Temple and Lehmann bounds for a Klapisch-type model potential in the s wave

In the continuum in three dimensions, H = −½∇² + V(r) in atomic units, with V(r) = −(1 + 4e^(−4r) + 2r e^(−2r))/r. Bound the lowest level E with ℓ = 0, using N-term polynomials in r times r e^(−4r) or in r² times r e^(−4r²) as reduced radial functions. Errors are relative to the binding energy.

Bounds are rounded outwards (lower ones down, upper ones up), and Temple's parameter ρ is rounded down. Errors and the gap come from the printed numbers.

Temple's bound, E ≥ ⟨H⟩ − σ²/(ρ − ⟨H⟩) with σ² = ⟨H²⟩ − ⟨H⟩², follows from (H − E)(H − ρ) ≥ 0. It needs a ρ above ⟨H⟩ and no higher than the rest of this sector's spectrum. Interval arithmetic shows V ≥ −0.853 − 0.954912/sinh²(2.8r) − 38.910312 sech²(2.8r). That Pöschl–Teller potential, a constant plus ½[α²s(s − 1)/sinh²(αr) − α²b(b + 1) sech²(αr)] with α = 2.8, s = 0.58 and b = 2.69, adds ½[−α²(b − s − 2n)²] to that constant for n nodes. It therefore has its second level at −0.853 + ½[−(2.8·0.11)²] ≈ −0.900, so take ρ = −1. For reference, node counting gives −4.19317267 < E < −4.19317265. The tables give the N-term Ritz upper bound, that state's variance and Temple bound, and Lehmann's lower bound. Brackets give errors from the middle of the node count's interval.

For u = r e^(−4r), Hu/u = 3/r − 8 − 2e^(−2r) − 4e^(−4r)/r. ⟨1/r⟩ = 4, ⟨e^(−2r)⟩ = 0.512 and ⟨e^(−4r)/r⟩ = 16/9 ≈ 1.777778, so ⟨H⟩ ≈ −4.13511. The square is 9/r² − 48/r + 64 − 12e^(−2r)/r + 32e^(−2r) − 24e^(−4r)/r² + 64e^(−4r)/r + 4e^(−4r) + 16e^(−6r)/r + 16e^(−8r)/r², so ⟨H²⟩ ≈ 288.000 − 192.000 + 64.000 − 30.720 + 16.384 − 512.000 + 113.778 + 1.185 + 20.898 + 256.000 ≈ 25.525 and σ² ≈ 8.426. Temple subtracts 8.426/3.135 ≈ 2.688.
With u normalized and ru added, the matrices of 1, H and H² are S ≈ [[1, 0.375], [0.375, 0.1875]], H ≈ [[−4.13511, −1.49239], [−1.49239, −0.294176]] and G ≈ [[25.5249, 16.2621], [16.2621, 15.8221]]. From the unrounded entries, Ritz's equation is λ² − 1.06196λ − 21.5629 ≈ 0. Lehmann's bound, the best Temple bound in the span, is the root below ρ of det(G − ρH − λ(H − ρS)), here λ² − 19.6441λ − 124.707 ≈ 0.
N | Ritz | its σ² | its Temple bound | Lehmann
1 | −4.135 (1.4%) | 8.43 | −6.83 (63%) | −6.83 (63%)
2 | −4.142 (1.2%) | 6.69 | −6.28 (50%) | −5.06 (21%)
3 | −4.1893 (0.092%) | 1.07 | −4.53 (8.0%) | −4.271 (1.9%)
4 | −4.19221 (0.023%) | 0.322 | −4.294 (2.4%) | −4.211 (0.43%)
6 | −4.193139 (0.00080%) | 0.0186 | −4.1990 (0.14%) | −4.19394 (0.018%)
8 | −4.1931710 (0.000040%) | 0.00128 | −4.19358 (0.0097%) | −4.193216 (0.0010%)
At N = 8 (0.1 s), the Ritz state's innermost 1% of probability carries 89% of σ², and its outermost 1% carries under 1%. The node count's ρ = −0.27 would take Lehmann's bound to −4.193200 (0.00065%).

For u = r e^(−4r²), Hu/u = −1/r + 12 − 32r² − 2e^(−2r) − 4e^(−4r)/r. ⟨1/r⟩ = 4√2/√π ≈ 3.191538, ⟨r²⟩ = 3/16 = 0.1875, ⟨e^(−2r)⟩ ≈ 0.4751048 and ⟨e^(−4r)/r⟩ ≈ 1.098912, so ⟨H⟩ ≈ −2.53740. The square is 1/r² − 24/r + 144 + 64r − 768r² + 1024r⁴ + 4e^(−2r)/r − 48e^(−2r) + 128r²e^(−2r) + 8e^(−4r)/r² − 96e^(−4r)/r + 4e^(−4r) + 256r e^(−4r) + 16e^(−6r)/r + 16e^(−8r)/r², so ⟨H²⟩ ≈ 16.000 − 76.597 + 144.000 + 25.532 − 144.000 + 60.000 + 7.172 − 22.805 + 8.767 + 66.964 − 105.496 + 0.994 + 19.266 + 11.555 + 86.068 ≈ 97.420 and σ² ≈ 90.982. Temple subtracts 90.982/1.5374 ≈ 59.18.
Adding r²u gives S ≈ [[1, 0.1875], [0.1875, 0.0585938]], H ≈ [[−2.5374, −0.461948], [−0.461948, 0.0759369]] and G ≈ [[97.4201, 5.74566], [5.74566, 3.06322]]. From the unrounded entries, Ritz's equation is λ² − 4.28765λ − 17.3260 ≈ 0. Lehmann's is λ² + 38.4149λ − 956.710 ≈ 0.
N | Ritz | its σ² | its Temple bound | Lehmann
1 | −2.537 (39%) | 91.0 | −61.8 (1370%) | −61.8 (1370%)
2 | −2.538 (39%) | 92.6 | −62.8 (1400%) | −55.7 (1230%)
3 | −3.32 (21%) | 95.9 | −44.7 (966%) | −33.1 (689%)
4 | −3.364 (20%) | 103.5 | −47.2 (1030%) | −32.1 (666%)
6 | −3.638 (13%) | 111 | −45.8 (992%) | −26.8 (539%)
8 | −3.77 (10%) | 115 | −45.3 (980%) | −24.4 (482%)
At N = 8 (2.0 s), the Ritz state's innermost 1% of probability carries 81% of σ², and its outermost 1% carries 1%.

With ρ = −1, the tables give at best −4.193216 ≤ E ≤ −4.1931710, a gap of 0.0011%.